Half molecule, half atom: a lower bound for (K⁺, K⁺, π⁻)

With rounded mass ratios and Coulomb forces alone, (K⁺, K⁺, π⁻) has masses 7/2, 7/2 and 1 and charges 1, 1 and −1. In the 3D continuum (ħ = 1),
H = p₁²/7 + p₂²/7 + p₃²/2 + 1/r₁₂ − 1/r₁₃ − 1/r₂₃.
E is the bottom of the spectrum at zero total momentum, with no exchange symmetry imposed.

Final and intermediate bounds are rounded outwards (lower ones down, upper ones up), with their coefficients and those of P rounded in the safe direction. Gaps come from the printed bounds.

1. The split. H is the sum of a molecule with 1 and 2 fixed and an atom with 3 fixed, so E is at least the sum of their lowest energies:
H′ = p₃²/2 + 0.78(1.05/r₁₂ − 1/r₁₃ − 1/r₂₃),
H″ = p₁²/7 + p₂²/7 + 0.181/r₁₂ − 0.22/r₁₃ − 0.22/r₂₃.
By scaling, H′ is at least 0.78² times the least value of ε + 1.05/R, where ε is the lowest level of h = −∇²/2 − 1/r₁ − 1/r₂ with centres R apart.

2. The molecule at a few distances. Put ξ = (r₁ + r₂)/R, η = (r₂ − r₁)/R, x = η² and ψ = (ξ + c)^σ·e^(−pξ)P(x), with σ = 2R/(2p) − 1. Then hψ/ψ + 2p²/R² = (GP/P − f)/(2r₁r₂), where y = 1/(ξ + c),
f = σ[2pc + σ + 1 − 2(p(c² − 1) + cσ)y + (σ − 1)(c² − 1)y²] and GP = (1 − x)(p²P − 2P′ − 4xP″) + 4xP′.
By Barta's inequality, P > 0 and GP ≥ P·max f prove that h is at least −2p²/R². P comes from the power series, and a polynomial is nonnegative on [0, 1] if its coefficients' running sums are.
R = 1.2, p = 0.997: σ = 2.4/1.994 − 1 ≈ 0.20361, and c = 0.92 gives f ≤ 0.6186 − 0.0139y + 0.0250y² ≤ 0.6186 for 0 < y ≤ 1/1.92. P = 1 + 0.187x has GP − 0.6186P = 0.001409 + 0.198192483x − 0.185879683x² ≥ 0. So R²ε ≥ −1.988018.
R = 1.8, p = 1.37: σ = 3.6/2.74 − 1 ≈ 0.31387, and c = 0.9 gives f ≤ 1.187 − 0.013y + 0.041y² ≤ 1.192 for 0 < y ≤ 1/1.9. P = 1 + 0.3424x + 0.0343x² has GP − 1.192P = 0.0001 + 0.00040976x + 0.06684151x² − 0.06437767x³ ≥ 0. So R²ε ≥ −3.7538.
R = 2.9, p = 1.99: σ = 5.8/3.98 − 1 ≈ 0.45729, and c = 0.9 gives f ≤ 2.305 − 0.030y + 0.048y² ≤ 2.305 for 0 < y ≤ 1/1.9. P = 1 + 0.82x + 0.19x² has GP − 2.305P = 0.0151 + 0.037082x + 0.867187x² − 0.752419x³ ≥ 0. So R²ε ≥ −7.9202.
R = 4.6, p = 2.83: σ = 9.2/5.66 − 1 ≈ 0.62544, and c = 0.9 gives f ≤ 4.203 − 0.031y + 0.045y² ≤ 4.203 for 0 < y ≤ 1/1.9. P = 1 + 1.9x + 0.88x² + 0.19x³ has GP − 4.203P = 0.0059 + 0.06231x + 0.032282x² + 1.655289x³ − 1.521691x⁴ ≥ 0. So R²ε ≥ −16.0178.
R = 9.3, p = 5.15: σ = 18.6/10.3 − 1 ≈ 0.80583, and c = 0.926 gives f ≤ 9.141 − 0.019y + 0.023y² ≤ 9.141 for 0 < y ≤ 1/1.926. P = 1 + 8.69x + 14.7x² + 10.6x³ + 4.3x⁴ + 1.14x⁵ has GP − 9.141P = 0.0015 + 0.262735x + 1.027525x² − 1.23685x³ + 0.60195x⁴ + 31.16816x⁵ − 30.23565x⁶ ≥ 0. So R²ε ≥ −53.045.

3. Between them. R²ε is concave, since in units of R the operator R²h is linear in R. So it lies above its chords, and for U = ε + 1.05/R:
R ≤ 0.75: the united atom gives R²ε ≥ −2R², and U ≥ −0.6.
0.75 to 1.2: R²ε ≥ 0.313 − 1.918R, so U ≥ 0.313/R² − 0.868/R ≥ −0.601, with the minimum at R = 0.75.
1.2 to 1.8: R²ε ≥ 1.543 − 2.943R, so U ≥ 1.543/R² − 1.893/R ≥ −0.581, with the minimum at R ≈ 1.63.
1.8 to 2.9: R²ε ≥ 3.064 − 3.788R, so U ≥ 3.064/R² − 2.738/R ≥ −0.612, with the minimum at R ≈ 2.24.
2.9 to 4.6: R²ε ≥ 5.895 − 4.764R, so U ≥ 5.895/R² − 3.714/R ≥ −0.585, with the minimum at R ≈ 3.17.
4.6 to 9.3: R²ε ≥ 20.225 − 7.879R, so U ≥ 20.225/R² − 6.829/R ≥ −0.577, with the minimum at R ≈ 5.92.
R ≥ 9.3: ε rises with R (Lieb and Simon), so U ≥ −53.045/9.3² ≥ −0.614.
So H′ ≥ −0.78²·0.614 ≥ −0.3736.

4. The atom. Without 0.181/r₁₂ the ground state is exp(−0.77r₁₃ − 0.77r₂₃), at −0.0847 − 0.0847 = −0.1694, and the next level is 0.063525 higher. The bare ground state has ⟨r₁₂⟩ = 35/(16·0.77) = 125/44, so by Cauchy–Schwarz 0.181/r₁₂ is at least 0.181/(125/44) times its projector. That lifts this one state and leaves the next level where it is.
H″ ≥ −0.1694 + min(0.181/(125/44), 0.063525) ≥ −0.1059. Together, E ≥ −0.3736 − 0.1059 = −0.4795.

5. Bazley's bound on the whole of H. With p₃² dropped, the bare state exp(−7r₁₃/2 − 7r₂₃/2) has ⟨r₁₂⟩ = 5/8, and the same projection gives E ≥ −7/2 + min(1/(5/8), 21/16) = −2.1875.

6. A trial state. Any state's mean energy bounds E from above. Put r₁₂ = x + y, r₁₃ = x + z, r₂₃ = y + z, with volume r₁₂r₁₃r₂₃ dx dy dz. For the weight exp(−αx − βy − γz), let Π = αβγ. In units of 1/Π³, the overlap (the integral of 1) is 2(α + β + γ)(αβ + αγ + βγ) − 4Π, and the integral of 1/r₁₂ is 2α²β² + (α + β + γ)Π. By parts, ψ = e^(−F) has ⟨p²⟩ = ⟨∇²F⟩/2. Between two exponentials with exponents a, b and a′, b′ at a particle, its p² gives (a + b)(a′ + b′) − (ab′ + a′b)(1 − cos θ), with θ the angle there, and the integral of 1 − cos θ₁ is 4α²(β + γ). Take ψ = φ + χ, with φ = exp(−r₁₂ − 11r₁₃ − 2r₂₃) and χ = exp(−r₁₂ − 2r₁₃ − 11r₂₃).
φ² has (α, β, γ) = (24, 6, 26), Π = 3744 and overlap 2·56·924 − 4·3744 = 88512. 1/r₁₂ gives 2·144² + 209664 = 251136, 1/r₁₃ gives 2·624² + 209664 = 988416 and 1/r₂₃ gives 2·156² + 209664 = 258336.
Then p₁² gives 251136 + 11·988416 = 11123712, p₂² gives 251136 + 2·258336 = 767808 and p₃² gives 11·988416 + 2·258336 = 11389248. The kinetic energy is (1/7)·11123712 + (1/7)·767808 + (1/2)·11389248 = 51753888/7 and the net attraction is −251136 + 988416 + 258336 = 995616.
φχ has (α, β, γ) = (15, 15, 26), Π = 5850 and overlap 2·56·1005 − 4·5850 = 89160. 1/r₁₂ gives 2·225² + 327600 = 428850, 1/r₁₃ gives 2·390² + 327600 = 631800 and 1/r₂₃ gives 2·390² + 327600 = 631800. The three 1 − cos θ give 36900, 36900 and 81120.
Then p₁² gives 36·89160 − 13·36900 = 2730060, p₂² gives 36·89160 − 13·36900 = 2730060 and p₃² gives 169·89160 − 125·81120 = 4928040. The kinetic energy is (1/7)·2730060 + (1/7)·2730060 + (1/2)·4928040 = 22708260/7 and the net attraction is −428850 + 631800 + 631800 = 834750.
χ² mirrors φ², so φχ counts with the relative weight (16/25)³ = 0.262144. The sums are about 111885 for the norm, 8243820 for the kinetic energy and 1214440 for the attraction.
Multiplying the exponents by λ gives ⟨H⟩ ≤ 73.682λ² − 10.854λ. At λ ≈ 0.07365, E ≤ −10.854²/(4·73.682) ≤ −0.3997.

Result: −0.4795 ≤ E ≤ −0.3997. Relative to the trial state's total binding, 0.3997, the gaps are 20.0% (molecule plus atom) and 447% (Bazley). A large basis gives −0.4167 (uncertified), 0.0628 above the lower bound and 0.017 below the upper.